A Delsarte–Yudin test of the cross-polytope in 8 dimensions as a ground state of −r on S⁷

N = 16 classical particles lie on the unit sphere in ℝ⁸, and r is the chord between two. The energy E sums −r over all 120 pairs, and E₀ is its minimum. The candidate is the vectors in ℝ⁸ with 1 entry ±1 and any others 0, normalized.

Bounds are rounded outwards (lower ones down, upper ones up).

A vector that shares j nonzero positions with a given one, i of them with the opposite sign, can be chosen in C(1, j) C(j, i) C(7, 1 − j) 2^(1 − j) ways, and the inner product is j − 2i.

With t = x·y = 1 − r²/2, a pair has f(t) = −(2 − 2t)^(1/2). The zonal polynomials of S⁷ are P₁ = t, P₂ = (8t² − 1)/7, P₃ = (10t³ − 3t)/7, P₄ = (40t⁴ − 20t² + 1)/21, … Decimals are calculated from unrounded values, and then rounded.
t | partners n | f | P₂ | P₃ | P₄
−1 | 1 | −2 | 1 | −1 | 1
0 | 14 | −1.41421356 | −1/7 | 0 | 1/21
So E/N = ½ Σ n f = −10.8994949. The candidate's structure factors S_k = 1 + Σ n P_k are S₁ = 0, S₂ = 0, S₃ = 0, S₄ = 8/3, so it's a 3-design. Any configuration's S_k are sums of squares, and for h = Σ c_k P_k,
2E/N = 16c₀ − h(1) + Σ n (f − h) + Σ_(k≥1) c_k S_k.
A bound needs h ≤ f and c₁, c₂, … ≥ 0.

Equality needs h to touch f at each of the candidate's values of t, tangentially except at −1. That takes degree 2, which the design's strength covers. The divided differences of f at −1, 0, 0 are
order 0: −2, −1.41421356, −1.41421356
order 1: 0.585786438, 0.707106781
order 2: 0.121320344
Newton's products expand as
t + 1 = 1 + P₁
(t + 1)t = 1/8 + P₁ + (7/8) P₂
So h = −1.39904852 + 0.707106781 P₁ + 0.106155301 P₂. The slack f − h = (t + 1)t² f⁽³⁾(ξ)/6 is nonnegative, like every derivative of f.

Hence E₀/N ≥ (16c₀ − h(1))/2 ≈ (16 × (−1.39904852) − (−0.585786438))/2. Both slack sums vanish exactly on the candidate, so it is a ground state, and −10.899495 ≤ E₀/N ≤ −10.899494. Newton's products have no negative coefficient on P₁, P₂, …, so the proof works for every f with nonnegative derivatives: the candidate is universally optimal in Cohn and Kumar's sense.

Lower degrees give −10.955 (degree 1, contacts at −0.067).